The best order of 8 unequal screened charges in a linear harmonic trap

8 classical particles move on the x axis: 5 of kind A (charge q = 2, trap energy x²), 2 of kind B (charge q = 6, trap energy 3x²) and 1 of kind C (charge q = 9, trap energy 4.5x²). A pair at distance r adds qq′ exp(−r)/r. Find the order in the ground state, and enclose its energy E₀.

Bounds, including the cost of other orders, are rounded outwards (lower ones down, upper ones up), and the closest rival's energy down and its slack up. Percentages come from the printed bounds.

Clusters first. Write each trap energy as kx²/2. The k total 31, so Lagrange's identity bounds the trap energy below by Σ_pairs kk′r²/62, and each pair can be minimized alone.
pair | number | energy | best r | minimum
AA | 10 | (2/31)r² + 4 exp(−r)/r | 2.216 | 0.5136
AB | 10 | (6/31)r² + 12 exp(−r)/r | 2.216 | 1.5409
AC | 5 | (9/31)r² + 18 exp(−r)/r | 2.216 | 2.3114
BB | 1 | (18/31)r² + 36 exp(−r)/r | 2.216 | 4.6228
BC | 2 | (27/31)r² + 54 exp(−r)/r | 2.216 | 6.9342
So E₀ ≥ 50.59. The sum of a triple's three such pair energies has the minimum (certified as below) AAA 2.014 (×10), ABA 4.222 (×20), ACA 5.801 (×10), ABB 9.337 (×5), ACB 12.579 (×10), BCB 23.329 (×1). Each pair lies in 6 triples, and dividing the total by 6 gives E₀ ≥ 59.73. The 70 clusters of 4, divided by 15, give 69.44. The 56 clusters of 5, divided by 20, give 77.62.

In a fixed order each pair energy is convex in x′ − x, so it lies above its tangent at trial positions, a constant force qq′ e⁻ʳ(1 + r)/r². The particles then decouple. With G the net force on one from the others, minimizing kx²/2 − Gx gives E ≥ E_trial − Σ (kx − G)²/(2k) for that whole order. Take AAABCBAA at −3.49, −2.69, −2.02, −1.11, 0.21, 1.55, 2.56, 3.38. For each later particle, a row gives the distance, the pair energy and the force on that particle.
A₁ | 0.8, 2.2466, 5.055 | 1.47, 0.6256, 1.051 | 2.38, 0.4666, 0.663 | 3.7, 0.1203, 0.153 | 5.04, 0.0154, 0.018 | 6.05, 0.0016, 0.002 | 6.87, 0.0006, 0.001
A₂ | 0.67, 3.055, 7.615 | 1.58, 1.5644, 2.554 | 2.9, 0.3415, 0.459 | 4.24, 0.0408, 0.05 | 5.25, 0.004, 0.005 | 6.07, 0.0015, 0.002
A₃ | 0.91, 5.308, 11.141 | 2.23, 0.8679, 1.257 | 3.57, 0.0946, 0.121 | 4.58, 0.009, 0.011 | 5.4, 0.0033, 0.004
B₄ | 1.32, 10.9283, 19.207 | 2.66, 0.9467, 1.303 | 3.67, 0.0833, 0.106 | 4.49, 0.03, 0.037
C₅ | 1.34, 10.552, 18.427 | 2.35, 0.7305, 1.041 | 3.17, 0.2385, 0.314
B₆ | 1.01, 4.3274, 8.612 | 1.83, 1.0519, 1.627
A₇ | 0.82, 2.1484, 4.769
particle | G | kx | slack
A₁ | −6.943 | −6.98 | 0.000342
A₂ | −5.63 | −5.38 | 0.0156
A₃ | −3.868 | −4.04 | 0.00740
B₄ | −6.295 | −6.66 | 0.0111
C₅ | 1.294 | 1.89 | 0.0197
B₆ | 9.68 | 9.3 | 0.0120
A₇ | 5.008 | 5.12 | 0.00314
A₈ | 6.754 | 6.76 | 9.00×10⁻⁶
The rows' pair energies sum to 3.4767 + 5.0072 + 6.2828 + 11.9883 + 11.521 + 5.3793 + 2.1484, and the trap adds 52.5769. The minimum for AAABCBAA is therefore in [98.311, 98.381].

trial for AAABCBAA | lower | upper | gap/E₀
equal spacing 1 from −3.7, matched to the equilibrium | −35 | 109 | 146%
equilibrium rounded to 0.1 | 97.1 | 98.5 | 1.4%
equilibrium rounded to 0.01 | 98.311 | 98.381 | 0.071%
equilibrium rounded to 0.001 | 98.37687 | 98.37754 | 0.00068%
Measured from the final upper bound, the cluster bounds leave 49%, 39%, 29% and 21%.

The closest rival, AAACBBAA, taken at −3.44, −2.64, −1.95, −0.89, 0.41, 1.59, 2.59, 3.41, has the unbalanced forces −0.058, 0.099, −0.226, 0.157, 0.091, 0.049, 0.012, −0.054, so it can't go below its energy less its slack, 98.672 − 0.020 = 98.652. Certifying all 84 orders (up to reflection) at their equilibria, in interval arithmetic, took 0.2 s. The table has the lowest 14 and the highest two.
rank | order | spacings | E, at least
1 | AAABCBAA | 0.80, 0.68, 0.91, 1.31, 1.35, 1.01, 0.82 | 98.37751
2 | AAACBBAA | 0.80, 0.69, 1.07, 1.30, 1.18, 1.00, 0.82 | 98.671
3 | AABACBAA | 0.81, 0.99, 0.87, 0.98, 1.34, 1.00, 0.82 | 98.999
4 | AAABBCAA | 0.79, 0.67, 0.90, 1.15, 1.31, 1.17, 0.83 | 99.319
5 | AAABCABA | 0.80, 0.68, 0.91, 1.31, 1.00, 0.91, 1.18 | 99.62
6 | AAAACBBA | 0.79, 0.66, 0.62, 1.00, 1.30, 1.23, 1.19 | 99.79
7 | AABBACAA | 0.81, 0.99, 1.17, 0.83, 0.98, 1.16, 0.83 | 100.08
8 | AAACBABA | 0.80, 0.69, 1.06, 1.29, 0.85, 0.89, 1.17 | 100.08
9 | AAAABCBA | 0.79, 0.66, 0.61, 0.85, 1.29, 1.40, 1.19 | 100.11
10 | AABABCAA | 0.81, 0.99, 0.85, 0.83, 1.30, 1.17, 0.83 | 100.11
11 | AABACABA | 0.81, 0.99, 0.86, 0.98, 1.00, 0.90, 1.18 | 100.26
12 | AAABACBA | 0.79, 0.67, 0.90, 0.84, 0.97, 1.40, 1.19 | 100.26
13 | AAACABBA | 0.80, 0.68, 1.06, 0.97, 0.83, 1.22, 1.18 | 100.36
14 | AABCAABA | 0.82, 1.00, 1.34, 0.96, 0.57, 0.87, 1.17 | 100.70
83 | BAAAAABC | 0.90, 0.56, 0.52, 0.51, 0.52, 0.78, 1.36 | 113.22
84 | BBAAAAAC | 1.27, 0.79, 0.52, 0.51, 0.51, 0.54, 0.98 | 113.96
The first equilibrium's energy is at most 98.37752. So 98.37751 ≤ E₀ ≤ 98.37752, and the ground state is AAABCBAA. Any inequivalent order costs at least 0.29 more, about 0.29% of E₀.